Two-mode Dicke model of 2 + 4 qubits with a diamagnetic term

Qubits with Pauli matrices X, Y, Z form groups of N = 2 and 4, and Σₛ sums over group s. They couple to two untruncated modes through q = a + a†, q′ = b + b† and yₛ = ΣₛXᵢ/√Nₛ. In units of a's quantum,
H = a†a + b†b + 0.125Σ₁Zᵢ + Σ₂Zᵢ + 0.1q² + 0.2qy₁ + 0.3qy₂ − 0.3q′y₁ + 0.5q′y₂.
Enclose the ground energy E over all spin sectors, and ⟨q²⟩.

Bounds are rounded outwards (lower ones down, upper ones up), and product states' energies are rounded up. Gaps come from the printed numbers.

With |A|² = A†A, a†a = |a − a†|²/4 + q²/4 − 1/2, so the commuting coordinates x = (q, q′, y₁, y₂) have the potential xᵀKx/4, with K = [1.4, 0, 0.4, 0.6; 0, 1, −0.6, 1; 0.4, −0.6, 0, 0; 0.6, 1, 0, 0]. The qubits' splittings are Δ = 0.25, 2. If each group were an oscillator (Holstein–Primakoff), the squared frequencies would be the eigenvalues of diag(1, 1, 0.25, 2)(K + diag(0, 0, 0.25, 2)), so z⁴ − 6.4625z³ + 8.55z² − 1.9115z − 0.2452 = 0 and z ≈ −0.0898, 0.414, 1.39, 4.75. A negative root means that ⟨X⟩ = 0 is unstable at large N, so there is no estimate. A product state with ⟨X⟩ = 0.932, −0.328, and each mode in its best Gaussian state, gives E ≤ −4.304. Ritz's method on 7440 permutation-symmetric states about ⟨X⟩ = 0 gives E ≤ −4.470, a gain of C ≈ 0.166.

From below, subtract |A|²/4 for one operator A on each mode and each qubit, as if the ground state were a Gaussian in x.
For a: A = (a − a†) + 1.148q − 0.058q′ + 0.257y₁ + 0.21y₂. Its commutator leaves (1.148 − 1)/2 = 0.074.
For b: A = (b − b†) − 0.058q + 0.848q′ − 0.683y₁ + 0.384y₂. Its commutator leaves (0.848 − 1)/2 = −0.076.
For a qubit of group 1: A = −icY + 0.835(X − y₁/√2) + (0.072q − 0.191q′ + 0.378y₁ + 0.03y₂)/√2. Its own X has the weight 0.835 + (0.378 − 0.835)/2 = 0.6065, so c = 0.25/0.6065 ≈ 0.41220 makes the commutator supply 0.125Z. In the sum over the group, Σ(X − y/√N)² = N − y² and its cross terms cancel, so the group costs 2(c² + 0.835²)/4 ≤ 0.434.
For a qubit of group 2: A = −icY + 1.482(X − y₂/√4) + (0.267q + 0.489q′ + 0.139y₁ + 1.414y₂)/√4. Its own X has the weight 1.482 + (1.414 − 1.482)/4 = 1.465, so c = 2/1.465 ≈ 1.3652, and the cost is 4(c² + 1.482²)/4 ≤ 4.061.
Let W's rows be the linear forms in x that end each A. What is left of K is
K + diag(0, 0, 0.835², 1.482²) − WᵀW = [0.002259, −0.001043, 0.001021, 0.001494; −0.001043, 0.00193, −0.001683, 0.000832; 0.001021, −0.001683, 0.002482, 0.000416; 0.001494, 0.000832, 0.000416, 0.004472].
That is positive semidefinite, with the nonzero pivots 0.0023, 0.0014, 0.0010, 8.6e-4, so E ≥ 0.074 − 0.076 − 0.434 − 4.061 = −4.497.

With more digits, and with parts of W left out:
restriction | lower bound | gap/C | time
no x in the modes' A (adiabatic) | −5.396 | 5.6 | 10 ms
W diagonal | −5.529 | 6.4 | 10 ms
no q or q′ in the qubits' A | −4.718 | 1.5 | 10 ms
no y in the modes' A | −4.794 | 2.0 | 10 ms
no restriction | −4.494 | 0.14 | 10 ms

Re-optimized squares give H + 0.05q² ≥ −4.449 and H − 0.05q² ≥ −4.543. Subtracting E ≤ −4.47 and dividing shows 0.42 ≤ ⟨q²⟩ ≤ 1.46 in the ground state, where a's vacuum has 1.

With one thing changed, and C taken afresh in each row:
change | product state's ⟨X⟩ | its energy | oscillator estimate | E | gap/C
mode–qubit couplings × 0.25 | 0, 0 | −4.158392 | −4.171438 | [−4.171322, −4.171309] | 0.0010
× 0.5 | 0, 0 | −4.15839 | −4.21670 | [−4.21362, −4.21331] | 0.0056
× 0.75 | 0.597, −0.078 | −4.1644 | unstable | [−4.3009, −4.2978] | 0.023
× 1.5 | 0.994, −0.835 | −5.767 | unstable | [−5.951, −5.827] | 2.1
× 2 | 0.998, −0.948 | −8.954 | unstable | [−9.094, −8.975] | 5.7
each N × 4 | 0.932, −0.328 | −17.491 | unstable | [−17.667, −17.619] | 0.38
each N × 20 | 0.932, −0.328 | −87.825 | unstable | [−87.996, −87.950] | 0.37